A two-electron GaAs quantum dot in a magnetic field

Two electrons move in a continuous plane with ħω₀ = 1 meV of parabolic confinement and a perpendicular field of 0.6 T. GaAs is modelled by one band with m* = 0.067, dielectric constant 12.4 and |g*| = 0.44, taking 1 hartree = 27211.4 meV and μ_B = 0.057884 meV/T as exact. Is the ground state a singlet or a triplet?

Bounds on ε, on energies and on the fields at which levels change order are rounded outwards (lower ones down, upper ones up). Percentages come from the printed bounds.

In meV, ½ħω_c = 0.057884 × 0.6/0.067 = 0.518364, ħω = √(1² + 0.518364²) = 1.12637, and the effective hartree is 27211.4 × 0.067/12.4² = 11.8572. So the relative motion is p² + r²/4 + λ/r with λ = √(11.8572/1.12637) = 3.24452. If λ/r raises its lowest level of angular momentum m by ε, the energy is 1.12637(2 + m + ε) − 0.518364m, less 0.44 × 0.057884 × 0.6 = 0.015281 for the triplets of odd m. Only m ≥ 0 can win.

In the free state, Bazley gives ε ≥ min(λ/⟨r⟩, 2), and first order ε ≤ λ⟨r⟩/(2m + 1). The tangent 1/r ≥ 3/2a − r²/2a³ leaves an oscillator.
m | ⟨r⟩ | Bazley | a | tangent | first order
0 | √(π/2) | 2.000 | 2 | 2.43339 + 1(√0.18887 − 1), so 1.867 | 4.067
1 | (3/2)√(π/2) | 1.725 | 2.4 | 2.0278 + 2(√0.5306 − 1), so 1.484 | 2.034
2 | (15/8)√(π/2) | 1.380 | 2.7 | 1.8025 + 3(√0.6703 − 1), so 1.258 | 1.525

Now let f be that state times n powers of r. Rayleigh–Ritz gives upper bounds, and the inner projection λ/r ≥ λ|g⟩⟨g|r|g⟩⁻¹⟨g|, on the functions g = (free Hamiltonian − energy)f, gives lower ones.
m | at λ = 0 | simple bounds | n = 8
0 | 2.253 | [4.505, 6.834] | [5.01544, 5.01545]
1 | 2.845 | [4.788, 5.137] | [4.83349, 4.83350]
2 | 3.469 | [5.023, 5.187] | [5.07012, 5.07013]
The tangent at a = 3 puts m = 3 above 5.310 even with the Zeeman term, and rises by about 0.46 for each further m. So the ground state is the m = 1 triplet, with the m = 0 singlet 0.18194 to 0.18196 meV higher. Of the listed m, the simple bounds would leave m = 0, 1 and 2 open.

The first five m have these energies at other fields, where a higher m may lie lower.
B (T) | ħω | λ | m = 0 | m = 1 | m = 2 | m = 3 | m = 4
0 | √(1 + 0²) = 1.000 | 3.443 | [4.559, 4.560] | [4.859, 4.860] | [5.503, 5.504] | [6.288, 6.289] | [7.143, 7.144]
0.15 | √(1 + 0.12959²) = 1.0084 | 3.429 | [4.590, 4.591] | [4.760, 4.761] | [5.283, 5.284] | [5.943, 5.944] | [6.680, 6.681]
0.3 | √(1 + 0.2592²) = 1.033 | 3.388 | [4.679, 4.680] | [4.726, 4.727] | [5.143, 5.144] | [5.690, 5.691] | [6.324, 6.325]
0.9 | √(1 + 0.77755²) = 1.2667 | 3.060 | [5.511, 5.512] | [5.122, 5.123] | [5.216, 5.217] | [5.435, 5.436] | [5.781, 5.782]
1.2 | √(1 + 1.0367²) = 1.4404 | 2.869 | [6.113, 6.114] | [5.533, 5.534] | [5.512, 5.513] | [5.618, 5.619] | [5.874, 5.875]
1.8 | √(1 + 1.555²) = 1.849 | 2.532 | [7.486, 7.487] | [6.561, 6.562] | [6.366, 6.367] | [6.305, 6.306] | [6.440, 6.441]

These selected pairs of levels provably change order:
m | n | between (T) | width/upper end | time
0 and 1 | 2 | 0.23 and 0.97 | 76% | 0.37 s
0 and 1 | 3 | 0.3581 and 0.3600 | 0.53% | 0.28 s
0 and 1 | 4 | 0.35887 and 0.35889 | 0.0056% | 0.25 s
1 and 3 | 8 | 1.33083 and 1.33084 | 0.00075% | 0.27 s
1 and 2 | 8 | 1.14076 and 1.14077 | 0.00088% | 0.25 s